Moment hierarchy for the spin-1/2 Heisenberg model on the square-kagome lattice with centred octagons, J = (1, 0.2, −0.5, −0.3)

Spins 1/2 sit on the infinite square-kagome lattice with centred octagons. Its 2D cell has seven sites (A, B1, B2, C1 to C4), and C2(0,1) is C2 shifted by (0,1) cells. Each cell's 20 bonds form four symmetry classes:
class 1, J₁ = 1: B1–C1, B1–C2, B1–C3, B1–C4, B2–C1, B2–C2(0,1), B2–C3(1,0), B2–C4(1,1) (making a connected net)
class 2, J₂ = 0.2: C1–C2(0,1), C1–C3, C2–C4, C3–C4(0,1) (making squares)
class 3, J₃ = −0.5: A–B1, A–B1(1,0), A–B2, A–B2(0,−1) (spokes, making a connected net)
class 4, J₄ = −0.3: A–C1, A–C2, A–C3(1,0), A–C4(1,0) (spokes, making four-arm stars)
H = Σ J Sᵢ·Sⱼ counts each bond once, with ħ = 1. Bound the ground-state energy per site, e.

Bounds and proved ranges are rounded outwards (lower ends down, upper ends up), and a tiny safety margin can shift even round values. Gaps and percentages come from the printed numbers.

Let c₁, c₂, c₃, c₄ be the means of ⟨S·S⟩ over each class. Then e = (8/7)c₁ + (4/35)c₂ − (2/7)c₃ − (6/35)c₄. Squares give a first bound. Their four-spin terms cancel by S×S = iS, and an unbonded pair is given its extreme S·S.
Let S be A's spin, and L₃ the sum over B1, B1(1,0), B2, B2(0,−1) and L₄ the sum over C1, C2, C3(1,0), C4(1,0). For U = 2.3 S − 0.5 L₃ − 0.3 L₄ + iS×(L₃ + 0.6 L₄) and V = −1.1 + S·(L₃ + 0.6 L₄),
  0 ≤ U†·U + V² = 5.1775 − 11.1 S·L₃ − 6.18 S·L₄ + L₃² + 1.2 L₃·L₄ + 0.36 L₄².
On average S·L₃ = 4c₃, S·L₄ = 4c₄, L₃² ≤ 6, L₃·L₄ ≤ 2 + 8c₁ and L₄² ≤ 6, so 9.6 c₁ − 44.4 c₃ − 24.72 c₄ ≥ −15.7375.
Let S be B1's spin, and L₁ the sum over C1, C2, C3, C4 and L₃ the sum over A, A(−1,0). For U = −2.9 S − 0.5 L₁ + iS×L₁ and V = 1.4 + S·L₁,
  0 ≤ U†·U + V² = 8.2675 + 9.5 S·L₁ + L₁².
On average S·L₁ = 4c₁ and L₁² ≤ 5 + 4c₂, so 38c₁ + 4c₂ ≥ −13.2675.
Let S be C1's spin, and L₁ the sum over B1, B2, L₂ the sum over C2(0,1), C3 and L₄ the spin of A. For U = 1.1 S + 0.3 L₁ − 0.5 L₄ + iS×(−0.6 L₁ + L₄) and V = −0.5 + S·(−0.6 L₁ + L₄),
  0 ≤ U†·U + V² = 1.1575 + 1.86 S·L₁ − 6.3 S·L₄ + 0.36 L₁² − 1.2 L₁·L₄ + L₄².
On average S·L₁ = 2c₁, S·L₄ = c₄, L₁² ≤ 2, L₁·L₄ = 2c₃ and L₄² = 0.75, so 3.72 c₁ − 2.4 c₃ − 6.3 c₄ ≥ −2.6275.
Multiplying by 0.0063, 0.02824 and 0.002489 and adding gives e ≥ −0.48037 + R, with the remainder R = −0.000002 c₁ + 0.00133 c₂ − 0.00003 c₃ − 0.00002 c₄ (rounded away from zero). Since c₁ ≤ 1/4, c₂ ≥ −3/4, c₃ ≤ 1/4 and c₄ ≤ 1/4, R ≥ −0.00102. So e ≥ −0.4814.

Any state bounds e from above. These repeat a unit along the given cell vectors, perhaps with commuting or disjoint gates on top, so that interval arithmetic can evaluate them on the infinite lattice.
optimized unit | repeated by | e ≤
seven unentangled spins | (1,0) (0,1) | −0.2857
seven spins with 20 commuting gates exp(−iθSᶻSᶻ), one a bond, in local axes | (1,0) (0,1) | −0.3906
one 16-site and one 12-site cluster | (2,0) (0,2) | −0.3749
one 16-site and one 12-site cluster joined by six 4-site gates | (2,0) (0,2) | −0.3979

The matrix ⟨P†Q⟩ over any list of operators is positive semidefinite in every state. A ground state averaged over symmetries keeps its energy, so entries can be equated under translations and 8 point operations, and many vanish or coincide by spin symmetries and time reversal. Optimizing over the remaining entries, or moments, is a semidefinite program, whose dual certificate is verified in interval arithmetic. Lists are centred on A, B1 and C1, with 1 included, and reach is the sum of an operator's sites' distances from the centre, in bonds. For example, with A, B1, C1 as sites 0 to 2, the matrix's real part, summed over components, includes
P \ Q | S₀ | S₁ | S₂ | iS₀×S₁ | iS₀×S₂
S₀ | 3/4 | c₃ | c₄ | −c₃ | −c₄
S₁ | c₃ | 3/4 | c₁ | c₃ | 0
S₂ | c₄ | c₁ | 3/4 | 0 | c₄
iS₀×S₁ | −c₃ | c₃ | 0 | 3/8 − (1/2)c₃ | (1/2)c₁
iS₀×S₂ | −c₄ | 0 | c₄ | (1/2)c₁ | 3/8 − (1/2)c₄

rung | operators added (how many at each centre) | moments | e ≥ | relative gap to −0.3979 | uncertified c₁, c₂, c₃, c₄ | seconds
1 | Sᵢ to reach 1 (9+7+6) | 14 | −0.8572 | 115% | −0.75, 0.75, 0.75, −0.75 | <0.1
2 | Sᵢ to reach 3 (45+37+37) | 85 | −0.8572 | 115% | −0.75, 0.75, 0.75, −0.75 | <0.1
3 | Sᵢ·Sⱼ on bonds to reach 3 (36+30+26) | 198 | −0.4881 | 23% | −0.41, 0.17, 0.16, −0.02 | 0.1
4 | Sᵢ×Sⱼ on bonds to reach 3 (36+30+26) | 418 | −0.4344 | 9.2% | −0.36, 0.16, 0.14, −0.02 | 0.4
5 | rank-2 SᵢSⱼ on bonds to reach 3 (36+30+26) | 418 | −0.4344 | 9.2% | −0.36, 0.16, 0.14, −0.02 | 0.4
6 | products of spins two steps apart to reach 2 (96+69+54) | 992 | −0.4163 | 4.6% | −0.35, 0.17, 0.13, −0.04 | 1
7 | three-spin products to reach 2 (112+60+40) | 1321 | −0.4117 | 3.5% | −0.35, 0.19, 0.15, −0.09 | 3
8 | Sᵢ·Sⱼ on bonds to reach 5 (80+74+67); Sᵢ×Sⱼ on bonds to reach 6 (104+86+85); rank-2 SᵢSⱼ on bonds to reach 5 (80+74+67); three-spin products to reach 3 (224+156+120) | 4369 | −0.4079 | 2.5% | −0.35, 0.19, 0.16, −0.11 | 40
Rank 2 is the symmetric traceless part of the tensor product, and pairs two steps apart get all three products. Three-spin products live on connected triples, as Sᵢ(Sⱼ·Sₖ) and Sᵢ·(Sⱼ×Sₖ). The levels of a four-arm star require 4c₁ ≥ −1.5, but rungs 1, 2 and 3 have −3.00, −3.00 and −1.64. Rung 4 has −1.44.

Starting from rung 7's −0.4117, each group of operators is either dropped or extended by one shell, and the extensions' gains were used to choose rung 8:
operators | e ≥ if dropped | next reach (how many) | moments | e ≥ if extended
Sᵢ | −0.4141 | 4 (69+67+63) | 2141 | −0.4111
Sᵢ·Sⱼ on bonds | −0.4119 | 4 (44+44+38) | 1468 | −0.4115
Sᵢ×Sⱼ on bonds | −0.4140 | 4 (44+44+38) | 1615 | −0.4111
rank-2 SᵢSⱼ on bonds | −0.4117 | 4 (44+44+38) | 1762 | −0.4117
products of spins two steps apart | −0.4150 | 3 (168+153+120) | 2246 | −0.4111
three-spin products | −0.4163 | 3 (224+156+120) | 2342 | −0.4093
Dropping three-spin products costs most, 0.0046 or 33% of that rung's gap. Of the extensions that were run, that of three-spin products gains most, 0.0024 or 17% of that rung's gap. Adding Sᵢ·Sⱼ on bonds gained 0.3691 at first, but only 0.0002 of that is lost by dropping them now.

Rung 8 raises the −0.4814 worked out above to −0.4079, with a separate certificate that isn't printed. So −0.4079 ≤ e ≤ −0.3979, which is 0.1122 to 0.1222 below the unentangled state's −0.2857. Diagonalizing 14 sites with periods (1,1) (1,−1) gives an uncertified −0.4112, which the lower bound rules out for the infinite lattice. Minimizing and maximizing a mean under rung 7 and e ≤ −0.3979 bounds it too.
symmetry-averaged mean | rung 8, uncertified | best trial state | proved range
c₁ | −0.351 | −0.351 | −0.365 to −0.316
c₂ | 0.188 | 0.212 | 0.029 to 0.239
c₃ | 0.161 | 0.165 | not run
c₄ | −0.106 | −0.153 | −0.300 to 0.148
S·S on A–C3 (2 steps) | −0.283 | not run | −0.318 to 0.120
S·S on A–A(1,0) (2 steps) | 0.135 | not run | ≥ −0.401
S·S on A–C3(0,−1) (3 steps) | −0.184 | not run | ≥ −0.497
S·S on A–B1(0,1) (3 steps) | 0.182 | not run | not run
S·S on A–A(1,1) (4 steps) | 0.253 | not run | not run

At other values of J₂, rung 7 and a state with commuting gates, its repeating unit and angles chosen afresh for each row, give these bounds, beside the rung's uncertified means:
J₂ | e ≥ | e ≤ | relative gap | c₁ | c₂ | c₃ | c₄ | S·S on A–C3
−0.4 | −0.4846 | −0.4668 | 3.8% | −0.36 | 0.22 | 0.19 | −0.18 | −0.28
−0.2 | −0.4592 | −0.4412 | 4.1% | −0.36 | 0.22 | 0.18 | −0.17 | −0.28
0 | −0.4346 | −0.4158 | 4.5% | −0.36 | 0.21 | 0.17 | −0.14 | −0.28
0.4 | −0.3948 | −0.3656 | 8.0% | −0.33 | 0.07 | 0.12 | 0.02 | −0.29
0.6 | −0.4009 | −0.3468 | 16% | −0.28 | −0.12 | 0.13 | 0.04 | −0.28
1 | −0.4465 | −0.3771 | 18% | −0.21 | −0.28 | 0.16 | 0.02 | −0.18